Inner projections for two particles in a two-dimensional trap, with dipolar repulsion

Two particles in ℝ² have H = ½(p₁² + p₂² + r₁² + r₂²) + V in oscillator units, with V = 80/r³ at distance r. E is the lowest level with relative angular momentum 5 (as for polarized fermions) and an unexcited centre of mass.

Bounds are rounded outwards (lower ones down, upper ones up). Gaps come from the printed numbers.

Write the state as f(r) times the free r⁵ exp(−r²/4). On f, H = 7 + K + V, and means ⟨…⟩ have the weight r¹¹ exp(−r²/2). Here Krᵏ = k rᵏ − k(k + 10) rᵏ⁻², so Kr = −11/r + r and Kr² = −24 + 2r². Its levels are 0, 2, 4, … ⟨Krᵏ⟩ = 0 and ⟨r⟩ = μ = (693/256)√(π/2) ≈ 3.392761 give ⟨r⁻¹⟩ = (1/11)μ, ⟨r²⟩ = 12, ⟨r³⟩ = 13μ, ⟨r⁴⟩ = 168, ⟨r⁵⟩ = 195μ, ⟨r⁶⟩ = 2688 and ⟨r⁷⟩ = 3315μ.

Schwarz's inequality gives V ≥ |g⟩⟨g|/⟨g²/V⟩ for any g. Choosing g = (K − ε)f makes this weaker repulsion solvable: it lifts as many of K's levels above ε as the quadratic form G = ⟨fg⟩ + ⟨g²/V⟩ has negative directions. Try f = 1, with Kf = 0 and 1/V = r³/80:
⟨r³f²⟩ = ⟨r³⟩ = 13μ.
So G ≈ 0.55132ε² − ε, negative from 0 to 1.814. Hence E − 7 ≥ 1.813.

At ε = 1.862, one level must be lifted:
f = 1 − 10r + 7.1r²
g = 110/r − 172.262 + 8.62r + 0.9798r²
⟨fg⟩ ≈ ⟨110/r − 1272.262 + 2512.24r − 1308.2804r² + 51.404r³ + 6.95658r⁴⟩ ≈ −4978.35
⟨g²/V⟩ ≈ ⟨151.25r − 473.7205r² + 394.63246r³ − 34.428011r⁴ − 3.2907527r⁵ + 0.2111469r⁶ + 0.012000101r⁷⟩ ≈ 4975.62.
G ≈ −2.73 < 0, so E − 7 ≥ 1.862. Bazley's projection on 1, 2, 4, 8 and 16 of K's eigenfunctions gives 1.813, 1.8612, 1.86255, 1.862974 and 1.862989795.

Building f from the first n of 1, r, r², …, with Rayleigh–Ritz in the same, encloses E − 7. Gaps are relative to V's shift of this level, about 1.86.
n | lower | upper | gap | time
2 | 1.836 | 1.903 | 3.6% | 6 ms
3 | 1.86278 | 1.86309 | 0.017% | 9 ms
4 | 1.8629857 | 1.8629924 | 0.00036% | 9 ms
6 | 1.8629886 | 1.8629907 | 0.00011% | 20 ms
8 | 1.862989776 | 1.862989861 | 4.6×10⁻⁶% | 20 ms
So, with Bazley's lower bound, 8.862989795 ≤ E ≤ 8.862989861.